Moment hierarchy for the transverse-field Ising ferromagnet on the doubly decorated face-centred cubic lattice, J = (−1, −1), h = 1.2

Spins 1/2 with Pauli matrices X, Y, Z sit on the infinite face-centred cubic lattice with two extra sites in a row on every bond. Its 3D cell has 13 sites (A, B1 to B12), and B11(−1,0,−1) is B11 shifted by (−1,0,−1) cells. Each cell's 18 bonds form two symmetry classes:
class 1, J₁ = −1: A–B1, A–B2, A–B3, A–B4, A–B5, A–B6, A–B7, A–B8, A–B9, A–B10, A–B11(−1,0,−1), A–B12 (making twelve-arm stars)
class 2, J₂ = −1: B1–B2(0,1,1), B3–B11, B4–B8(1,−1,0), B5–B12(0,0,1), B6–B7(0,−1,0), B9–B10(−1,0,0) (making dimers)
H = Σ J ZᵢZⱼ − h Σ Xᵢ counts each bond once, with h = 1.2. Bound the ground-state energy per site, e.

Bounds and proved ranges are rounded outwards (lower ends down, upper ends up). Gaps and percentages come from the printed numbers.

Let z₁, z₂ be the means of ⟨ZZ⟩ over each class and x(A), x(B) those of ⟨X⟩ over each letter's sites. Then e = −(12/13)z₁ − (6/13)z₂ − (6/65)x(A) − (72/65)x(B). Squares give a first bound. Products are symmetrized, so that anticommuting strings cancel, and a string outside H is bounded by ±1.
Call A site 0 and B1, B2, B3, B4, B5, B6, B7, B8, B9, B10, B12, B11(−1,0,−1) sites 1 to 12, with T₁ = Z₀Z₁+Z₀Z₂+Z₀Z₃+Z₀Z₄+Z₀Z₅+Z₀Z₆+Z₀Z₇+Z₀Z₈+Z₀Z₉+Z₀Z₁₀+Z₀Z₁₁+Z₀Z₁₂ and T₂ = X₀. For V = −1.53 + 0.1 T₁ + T₂,
  0 ≤ V² = 2.3409 − 0.306 T₁ − 3.06 T₂ + 0.01 T₁² + 0.2 T₁T₂ + T₂².
On average T₁ = 12z₁, T₂ = x(A), T₁² ≤ 144, T₁T₂ = 0 and T₂² = 1, so −3.672 z₁ − 3.06 x(A) ≥ −4.7809.
Call B1 site 0 and A, B2(0,1,1) sites 1 to 2, with T₁ = Z₀Z₁, T₂ = Z₀Z₂ and T₃ = X₀. For V = −1.53 + 0.75 T₁ + 0.4 T₂ + T₃,
  0 ≤ V² = 2.3409 − 2.295 T₁ − 1.224 T₂ − 3.06 T₃ + 0.5625 T₁² + 0.6 T₁T₂ + 1.5 T₁T₃ + 0.16 T₂² + 0.8 T₂T₃ + T₃².
On average T₁ = z₁, T₂ = z₂, T₃ = x(B), T₁² = 1, T₁T₂ ≤ 1, T₁T₃ = 0, T₂² = 1, T₂T₃ = 0 and T₃² = 1, so −2.295 z₁ − 1.224 z₂ − 3.06 x(B) ≥ −4.6634.
Multiplying by 0.02514 and 0.362 and adding gives e ≥ −1.80835 + R, with the remainder R = 0.00003 z₁ − 0.01846 z₂ − 0.01538 x(A) + 0.00003 x(B) (rounded away from zero). Since z₁ ≥ −1, z₂ ≤ 1, x(A) ≤ 1 and x(B) ≥ −1, R ≥ −0.0339. So e ≥ −1.8423.

Any state bounds e from above. These repeat a unit along the given cell vectors, perhaps with commuting or disjoint gates on top, so that interval arithmetic can evaluate them on the infinite lattice.
optimized unit | repeated by | e ≤
13 unentangled spins | (1,0,0) (0,1,0) (0,0,1) | −1.7075
13 spins with 18 commuting gates exp(−iθSᶻSᶻ), one a bond, in local axes | (1,0,0) (0,1,0) (0,0,1) | −1.7153
one 15-site and one 11-site cluster | (1,0,0) (1,−1,1) (0,1,1) | −1.7146
one 14-site and one 12-site cluster joined by two 4-site and three 2-site gates | (1,0,0) (0,1,2) (0,1,0) | −1.7153

The matrix ⟨P†Q⟩ over any list of operators is positive semidefinite in every state. A ground state averaged over symmetries keeps its energy, so entries can be equated under translations and 48 point operations, and many vanish or coincide by spin symmetries and time reversal. Optimizing over the remaining entries, or moments, is a semidefinite program, whose dual certificate is verified in interval arithmetic. Lists are centred on A and B1, with 1 included, and reach is the sum of an operator's sites' distances from the centre, in bonds. For example, with A, B1, B2, B3 as sites 0 to 3, the matrix's real part includes
P \ Q | Z₀ | Z₁ | Z₂ | Z₃ | iY₀
Z₀ | 1 | z₁ | z₁ | z₁ | x(A)
Z₁ | z₁ | 1 | ⟨Z₁Z₂⟩ | ⟨Z₁Z₃⟩ | 0
Z₂ | z₁ | ⟨Z₁Z₂⟩ | 1 | ⟨Z₂Z₃⟩ | 0
Z₃ | z₁ | ⟨Z₁Z₃⟩ | ⟨Z₂Z₃⟩ | 1 | 0
iY₀ | x(A) | 0 | 0 | 0 | 1

rung | operators added (how many at each centre) | moments | e ≥ | relative gap to −1.7153 | uncertified z₁, z₂, x(A), x(B) | seconds
1 | X, Y, Z to reach 1 (39+9); H's own bond strings to reach 1 (12+2) | 29 | −1.7438 | 1.7% | 0.79, 0.73, 0.29, 0.59 | <0.1
2 | X, Y, Z to reach 3 (111+111); H's own bond strings to reach 5 (36+36) | 399 | −1.7314 | 0.94% | 0.80, 0.73, 0.21, 0.58 | 0.3
3 | other Pauli strings on bonds to reach 3 (192+112) | 1096 | −1.7162 | 0.052% | 0.81, 0.71, 0.14, 0.57 | 2
4 | X, Y, Z to reach 4 (507+177); H's own bond strings to reach 8 (192+62); other Pauli strings on bonds to reach 5 (288+288) | 3383 | −1.7159 | 0.035% | 0.81, 0.71, 0.14, 0.57 | 33

Starting from rung 3's −1.7162, each group of operators is either dropped or extended by one shell, and the extensions' gains were used to choose rung 4:
operators | e ≥ if dropped | next reach (how many) | moments | e ≥ if extended
X, Y, Z | −1.7178 | 4 (507+177) | 1722 | −1.7161
H's own bond strings | −1.7163 | 7 (168+58) | 1379 | −1.7162
other Pauli strings on bonds | −1.7314 | 5 (288+288) | 2372 | −1.7160

Rung 4 raises the −1.8423 worked out above to −1.7159, with a separate certificate that isn't printed. So −1.7159 ≤ e ≤ −1.7153. Quantum Monte Carlo on 832 sites at temperature 1/10 gives an uncertified −1.7154 ± 0.0004. Minimizing and maximizing a mean under rung 3 and e ≤ −1.7153 bounds it too.
symmetry-averaged mean | rung 4, uncertified | best trial state | proved range
z₁ | 0.809 | 0.810 | 0.785 to 0.829
z₂ | 0.709 | 0.710 | 0.679 to 0.736
x(A) | 0.136 | 0.126 | not run
x(B) | 0.569 | 0.567 | 0.541 to 0.597
ZZ on A–B11 (2 steps) | 0.808 | not run | 0.783 to 0.829
ZZ on A–A(1,0,0) (3 steps) | 0.979 | not run | 0.956 to 0.992
ZZ on A–B1(0,−1,0) (4 steps) | 0.806 | not run | 0.780 to 0.828
ZZ on A–B1(1,0,0) (4 steps) | 0.806 | not run | not run

At other values of h, rung 3 and a state with commuting gates, its repeating unit and angles chosen afresh for each row, give these bounds, beside the rung's uncertified means:
h | e ≥ | e ≤ | relative gap | z₁ | z₂ | x(A) | x(B) | ZZ on A–B11
0.45 | −1.4321 | −1.4319 | 0.014% | 0.97 | 0.95 | 0.04 | 0.22 | 0.97
0.7 | −1.4992 | −1.4990 | 0.013% | 0.93 | 0.89 | 0.07 | 0.35 | 0.93
0.95 | −1.5945 | −1.5940 | 0.031% | 0.88 | 0.80 | 0.10 | 0.46 | 0.88
1.45 | −1.8616 | −1.8596 | 0.11% | 0.73 | 0.61 | 0.20 | 0.66 | 0.72
1.7 | −2.0274 | −2.0237 | 0.18% | 0.64 | 0.53 | 0.27 | 0.74 | 0.63
2.2 | −2.4096 | −2.3994 | 0.43% | 0.47 | 0.37 | 0.46 | 0.85 | 0.42